The vorticity at which a superconducting disc nucleates in a non-uniform field

The linearized Ginzburg–Landau operator H = (−i∇ − A)² + 4r² acts on the continuum disc r < 1, with ∂ψ/∂r = 0 at r = 1. The field is B = 8 − 8r², so A_φ = 4r − 2r³. Which angular factor e^(imφ) has the lowest level E, and what is E?

Bounds are rounded outwards (lower ones down, upper ones up). Gaps come from the printed numbers.

The enclosed flux is Φ = 4r² − 2r⁴ quanta, and sector m has the potential (m − Φ)²/r² + 4r². Since 0 ≤ Φ ≤ 2, any m < 0 or m > 2 has a higher potential everywhere than the nearer of those two, and can't be lowest. Put x = r² and write the radial function as r^|m| f(x). For f > 0 obeying the boundary conditions, a sector's lowest level lies within the range of Hf/f (Barta). When its numerator and denominator are expanded in x^j(1 − x)^(n − j), with n the larger degree, Hf/f is a weighted mean of the ratios of their coefficients. Numerical solutions suggest separating the sectors at 4.8.

m = 1: Hf = −4x f″ − 8f′ − (8 − 24x + 16x² − 4x³)f, with f′(1) = −½f(1).
  f = 10 − 13x + 11x² − 5x³ + x⁴, f′ = −13 + 22x − 15x² + 4x³,
  Hf/f = (24 + 80x − 320x² + 472x³ − 356x⁴ + 148x⁵ − 36x⁶ + 4x⁷)/(10 − 13x + 11x² − 5x³ + x⁴).
The ratios are 24/10 ≈ 2.40, 248/57 ≈ 4.35, 664/143 ≈ 4.64, 912/205 ≈ 4.45, 772/181 ≈ 4.27, 416/98 ≈ 4.24, 128/30 ≈ 4.27, 16/4 ≈ 4.00, all below 4.8.

m = 0: Hf = −4x f″ − 4f′ + (20x − 16x² + 4x³)f, with f′(1) = 0.
  f = 7 − 9x + 11x² − 8x³ + 4x⁴ − x⁵, f′ = −9 + 22x − 24x² + 16x³ − 5x⁴,
  Hf/f = (36 − 36x − 4x² + 136x³ − 272x⁴ + 252x⁵ − 116x⁶ + 32x⁷ − 4x⁸)/(7 − 9x + 11x² − 8x³ + 4x⁴ − x⁵).
The ratios are 36/7 ≈ 5.14, 252/47 ≈ 5.36, 752/144 ≈ 5.22, 1372/261 ≈ 5.26, 1608/304 ≈ 5.29, 1200/232 ≈ 5.17, 560/113 ≈ 4.96, 160/32 ≈ 5.00, 24/4 ≈ 6.00, all above 4.8.

m = 2: Hf = −4x f″ − 12f′ − (16 − 28x + 16x² − 4x³)f, with f′(1) = −f(1).
  f = 16 − 29x + 32x² − 23x³ + 10x⁴ − 2x⁵, f′ = −29 + 64x − 69x² + 40x³ − 10x⁴,
  Hf/f = (92 − 112x − 200x² + 832x³ − 1152x⁴ + 808x⁵ − 308x⁶ + 72x⁷ − 8x⁸)/(16 − 29x + 32x² − 23x³ + 10x⁴ − 2x⁵).
The ratios are 92/16 ≈ 5.75, 624/99 ≈ 6.30, 1592/277 ≈ 5.75, 2432/456 ≈ 5.33, 2528/480 ≈ 5.27, 1752/329 ≈ 5.33, 748/143 ≈ 5.23, 184/36 ≈ 5.11, 24/4 ≈ 6.00, all above 4.8.

So the ground state has m = 1. Polynomials fitted to flatten Hf/f about the numerical energies, checked exactly, for it and for m = 0, which lies about 1.09 higher:
degree | E ≥ | E ≤ | m = 0 level ≥ | ≤ | E's gap/splitting | seconds
3 | 2.9 | 5.0 | 4.5 | 5.8 | 1.9 | 0.01
4 | 3.93 | 4.36 | 5.09 | 5.37 | 0.39 | 0.01
6 | 4.155 | 4.168 | 5.2494 | 5.2576 | 0.012 | 0.02
8 | 4.16169 | 4.16192 | 5.25364 | 5.25380 | 2.1e-4 | 0.03
11 | 4.16180767 | 4.16180796 | 5.25372343 | 5.25372364 | 2.7e-7 | 0.05

The candidate sectors' lowest levels are about 5.254 (m = 0), 4.162 (m = 1) and 5.489 (m = 2).

The lowest sector as B is scaled:
factor | m | lower | upper
0.3 | 0 | 2.2259 | 2.2260
0.55 | 0 | 2.9537 | 2.9538
0.85 | 1 | 3.9138 | 3.9139
1 | 1 | 4.1618 | 4.1619
1.1 | 1 | 4.4187 | 4.4188